Weighted clusters for the mixed-spin (1/2, 1) Heisenberg model on the trellis lattice with centred squares, J = (0.6, 0.6, 0.5, 1)

Spins 1/2 (A sites) and 1 (B sites) sit on the infinite trellis lattice with centred squares. Its 2D cell has three sites (A1, A2, B), and A1(1,0) is A1 shifted by (1,0) cells. Each cell's nine bonds form four symmetry classes:
class 1, J₁ = 0.6: A1–A1(1,0), A2–A2(1,0) (making chains)
class 2, J₂ = 0.6: A1–A2(0,−1), A1–A2(1,−1) (making chains)
class 3, J₃ = 0.5: A1–A2 (making dimers)
class 4, J₄ = 1: A1–B, A1–B(1,0), A2–B, A2–B(1,0) (spokes, making one-dimensional strands)
H = Σ J Sᵢ·Sⱼ counts each bond once, with ħ = 1. Bound the ground-state energy per site, e.

Bounds are rounded outwards (lower ones down, upper ones up). Gaps and percentages come from the printed numbers.

Let c₁, c₂, c₃, c₄ be the means of ⟨S·S⟩ over each class. Then e = 0.4 c₁ + 0.4 c₂ + (1/6)c₃ + (4/3)c₄. Adding angular momenta shows −c₃ ≥ −1/4 on a bond, 2c₂ + 2c₄ ≥ −2 on a four-arm star (A1, A2(0,−1), A2(1,−1), B, B(1,0)), c₁ + 2c₂ ≥ −3/4 on a triangle (A1, A1(−1,0), A2(0,−1)) and c₁ + c₃ + 3c₄ ≥ −2 on a braced square (A1, B, A2, A1(−1,0)). Multiplying by 0.18, 11/75, 4/75 and 26/75 and summing gives e ≥ −1.0717.

Any state bounds e from above. These repeat a unit along the given cell vectors, perhaps with commuting or disjoint gates on top, so that interval arithmetic can evaluate them on the infinite lattice.
optimized unit | repeated by | e ≤
six unentangled spins | (1,0) (1,−2) | −0.625 + 10⁻⁶
six spins with 18 commuting gates exp(−iθSᶻSᶻ), one a bond, in local axes | (1,0) (1,−2) | −0.8120
two 12-site clusters | (4,0) (2,−2) | −0.8153
two 12-site clusters joined by five 4-site gates | (4,0) (1,−2) | −0.8490

For Anderson's cluster bound, spread one cell's total couplings, 1.2 for c₁, 1.2 for c₂, 0.5 for c₃ and 4 for c₄, over the matching terms in a cluster, to make an operator W. Averaged over its symmetry copies, ⟨W⟩ = 3e in the ground state, so e ≥ λ/3 for its lowest eigenvalue λ. The weights can be tuned, and other terms added with weights that cancel over equivalent places, since neither changes that average. These are six of 50 clusters tried with tuned weights, each the best trade-off of bound and simplicity in its size range, except V, picked as a weaker contrast:
I, a class-4 bond with five of its seven neighbours: A1, B, A1(−1,0), A2, A2(−1,0), A2(0,−1), A1(1,0)
II, a class-4 bond with six of its seven neighbours: A1, B, A1(−1,0), A2, A2(−1,0), B(1,0), A2(0,−1), A1(1,0)
III, A1 with its seven neighbours and two further sites: A1, A2, B, B(1,0), A1(1,0), A1(−1,0), A2(0,−1), A2(1,−1), A2(1,0), A2(−1,0)
IV, a class-3 bond with its ten neighbours: A1, A2, B, B(1,0), A1(1,0), A1(−1,0), A2(1,0), A2(−1,0), A1(0,1), A2(0,−1), A1(−1,1), A2(1,−1)
V, B with its four neighbours and eight further sites: B, A1, A2, A1(−1,0), A2(−1,0), A1(1,0), A2(1,0), A1(−2,0), A2(−2,0), A1(0,1), A2(1,−1), A2(−1,−1), A1(−2,1)
VI, A1 with its seven neighbours and six further sites: A1, A2, B, B(1,0), A1(1,0), A1(−1,0), A2(0,−1), A2(1,−1), A2(1,0), A2(−1,0), A1(0,1), A1(−1,1), A1(0,−1), A1(1,−1)

The table has certified lower bounds on e, with the number of free weights in brackets. The gap is from a row's best bound to the best trial state's energy, relative to that energy's magnitude, 0.8490.
cluster | sites | bonds by class | equal weights | tuned weights | added pair terms | added four-site terms | gap | seconds
I | 7 | 3+2+2+4 | −1.1150 | −0.9987 (7) | −0.9934 (10) | −0.9917 (34) | 17% | 0.2
II | 8 | 3+2+2+7 | −1.0523 | −0.9424 (10) | −0.9400 (15) | −0.9390 (77) | 11% | 1
III | 10 | 5+4+3+8 | −1.0016 | −0.9158 (7) | −0.9138 (11) | −0.9135 (76) | 7.6% | 2
IV | 12 | 6+8+3+8 | −0.9893 | −0.9075 (4) | −0.9032 (5) | −0.9028 (29) | 6.3% | 5
V | 13 | 6+8+4+4 | −1.1111 | −1.0001 (3) | −0.9862 (6) | not run | 16% | 1
VI | 14 | 7+8+5+8 | −1.0580 | −0.9064 (12) | −0.8994 (27) | not run | 5.9% | 21
On VI, tuned weights close 73% of the gap from −1.0580 and added pair terms 3.3%. The 12 sites of IV beat the 13 of V by 0.0834.

Number the sites of IV from 1 to 12. Each row's terms share its weight evenly.
for | terms | equal weight | mean in a ground state of that W | tuned weight
c₁ | 1–5, 1–6, 2–7, 2–8 | 0.8 | 0.191 | 1.004
c₁ | 9–11, 10–12 | 0.4 | −0.344 | 0.196
c₂ | 1–10, 1–12, 2–9, 2–11 | 0.6 | −0.120 | 1.201
c₂ | 5–12, 6–10, 7–9, 8–11 | 0.6 | −0.323 | −0.001
c₃ | 1–2 | 1/6 | 0.248 | 0.183
c₃ | 5–7, 6–8 | 1/3 | 0.243 | 0.317
c₄ | 1–3, 1–4, 2–3, 2–4 | 2 | −0.656 | 3.019
c₄ | 3–6, 3–8, 4–5, 4–7 | 2 | −0.764 | 0.981
Equal weights let c₁ be −0.344 on 9–11 but 0.191 on the equivalent 1–5. Tuning gives these two terms the weights 0.098 and 0.25, and both means become 0.211 in a mixture of the tuned W's lowest states. For total Sᶻ = 0, 1, 2, 3, 4, W's lowest levels are −2.7227, −2.7223, −2.6963, −2.6379, −2.3667, and no other sector goes below the least of them. With these rounded weights, interval Cholesky factorization proves W ≥ −2.7228, so e ≥ −0.9076. The table's −0.9075 comes from a separate certificate, with the weights tuned to seven decimals.

That optimum still tells apart operators that the lattice makes equivalent. Added terms equalize the set below.
added terms | mean beforehand | weight
S·S on 1–9, 1–11, 2–10, 2–12 | −0.156 | 0.275
S·S on 5–9, 6–11, 7–12, 8–10 | −0.321 | −0.275
The eight earlier weights are now 1.336, −0.136, 1.258, −0.058, 0.359, 0.141, 3.078, 0.922. With this rounding, W ≥ −2.7097, so e ≥ −0.9033, a gain of 0.0043. The table's −0.9032 comes from a separate certificate, with the weights tuned to seven decimals.

The best lower bound is the table's entry for VI with added pair terms, whose certificate isn't printed. So −0.8994 ≤ e ≤ −0.8490, which is 0.2240 to 0.2744 below the unentangled state's −0.625. Diagonalizing 15 sites with periods (3,−1) (2,1) gives an uncertified −0.8285, which the upper bound rules out for the infinite lattice.
uncertified mean | optimum of cluster VI | best trial state | difference × coefficient in e
c₁ | 0.2105 | 0.1910 | −0.0078
c₂ | −0.2312 | −0.1595 | 0.0287
c₃ | 0.2380 | 0.2445 | 0.0011
c₄ | −0.6980 | −0.6767 | 0.0284
The last column adds up to 0.0504, which is cluster VI's gap.

Retuning cluster IV, without added terms, at other values of J₃ gives these bounds, beside its uncertified means:
J₃ | e ≥ | c₁ | c₂ | c₃ | c₄
−0.1 | −0.9553 | 0.22 | −0.23 | 0.24 | −0.71
0.1 | −0.9393 | 0.22 | −0.23 | 0.24 | −0.71
0.3 | −0.9233 | 0.21 | −0.23 | 0.24 | −0.70
0.7 | −0.8919 | 0.21 | −0.24 | 0.23 | −0.70
0.9 | −0.8765 | 0.20 | −0.24 | 0.23 | −0.70
1.3 | −0.8473 | 0.19 | −0.25 | 0.21 | −0.69
Used as a trial state at another J₃, the original ground state has energy e + ((1/3)c₃)(J₃ − 0.5), which can't be below that row's bound. Since e ≤ −0.8490, J₃ = 1.3 gives c₃ ≥ (−0.8473 + 0.8490)/(4/15) ≥ 0.006.